Certified correlations of the spin-(3/2, ½, ½) Heisenberg AB₂ chain

Each cell n ∈ ℤ has spins aₙ, bₙ and cₙ of lengths 3/2, ½ and ½ (ħ = 1), and

H = Σₙ [aₙ·bₙ + aₙ·cₙ + bₙ·aₙ₊₁ + cₙ·aₙ₊₁].

Bound the mean of O = aₙ·aₙ₊₁, averaged over n, in every ground state, and then other correlations.

Bounds are rounded outwards (lower ones down, upper ones up). Widths come from the printed bounds.

The spectrum of O runs from −3.75 to 2.25. A matrix-product state of bond dimension χ = 48 has energy at most U = −3.8619 per cell. A ground state of H is a trial state for H + tΣₙO, so if that operator's energy is at least L(t), then t⟨O⟩ ≥ L(t) − U.

For t = 0.25, that operator is the sum of the translates of

K = a₁·b₁ + a₁·c₁ + b₁·a₂ + c₁·a₂ + 0.25 a₁·a₂.

The lowest sectors of K begin at −2.6875 for total spin 0, −3.1875 for 1 and −3.4375 for 2. So ⟨O⟩ ≥ (−3.4375 + 3.8619)/0.25 ≥ 1.697.

Averaged over translations, any state's density matrix on the consecutive sites a₁, b₁, c₁, a₂, b₂, c₂, a₃, b₃, c₃ (written a₁…c₃) has equal marginals on its first and last six spins. Minimizing the energy over all such matrices, at round values of t picked with hindsight from the optimization below, gives:

t | L(t) | ⟨O⟩
−2 | −8.254 | ≤ 2.197
−1 | −6.043 | ≤ 2.182
−0.5 | −4.956 | ≤ 2.189
0.2 | −3.4959 | ≥ 1.830
0.5 | −3.217 | ≥ 1.289
1 | −3.803 | ≥ 0.058

With t optimized for each side, and shown rounded, the interval closes as follows. Each row rests on separate certificates, which are not printed. At infinite t, H drops out, which leaves a bound on O alone, such as an end of its spectrum. Widths are fractions of the operator's spectral range.

best cluster tried of each length, by L(0) | L(0) | best t (lower, upper) | ⟨O⟩ | width | time
a₁…a₂ | −4.00001 | 0.333, −∞ | 1.835 to 2.25 | 6.9% | 0.1 s
a₁…b₂ | −4.00001 | 0.333, −∞ | 1.835 to 2.25 | 6.9% | 0.1 s
a₁…c₂ | −4.00001 | 0.333, −∞ | 1.835 to 2.25 | 6.9% | 0.2 s
a₁…a₃ | −3.926 | 0.344, −1.54 | 1.854 to 2.208 | 5.9% | 0.5 s
a₁…b₃ | −3.915 | 0.341, −1.21 | 1.857 to 2.200 | 5.7% | 1 s
a₁…c₃ | −3.899 | 0.322, −0.79 | 1.865 to 2.180 | 5.3% | 5 s

Without any U, a₁…c₃ allows −3.001 to 2.25; with U = −2.99999 (χ = 1), −0.418 to 2.25; with U = −3.561 (χ = 2), 1.008 to 2.25; with U = −3.845 (χ = 4), 1.814 to 2.198.

The same method bounds other means. The last two columns, from the density matrix that gives L(0) and from the trial state, are uncertified.

operator | spectral range | proved on a₁…c₃ | width | at L(0) | trial state
aₙ·bₙ | 2 | −1.096 to −0.824 | 14% | −0.975 | −0.965
bₙ·cₙ | 1 | 0.2402 to 0.25 | 0.98% | 0.2500 | 0.2500
cₙ·bₙ₊₁ | 1 | 0.173 to 0.241 | 6.8% | 0.218 | 0.202
aₙ·aₙ₊₁ | 6 | 1.865 to 2.180 | 5.3% | 2.055 | 1.953
aₙ·bₙ₊₁ | 2 | −0.796 to −0.440 | 18% | −0.639 | −0.536
cₙ·bₙ₊₂ | 1 | 0.073 to 0.241 | 17% | 0.218 | 0.143
aₙ·aₙ₊₂ | 6 | 1.382 to 2.180 | 13% | 2.055 | 1.574
aₙ·bₙ₊₂ | 2 | −1.096 to −0.204 | 45% | −0.975 | −0.439

These averages over n have consequences. The spins aₙ and bₙ are entangled for at least some n, as −0.824 < −0.75, the limit for separable states.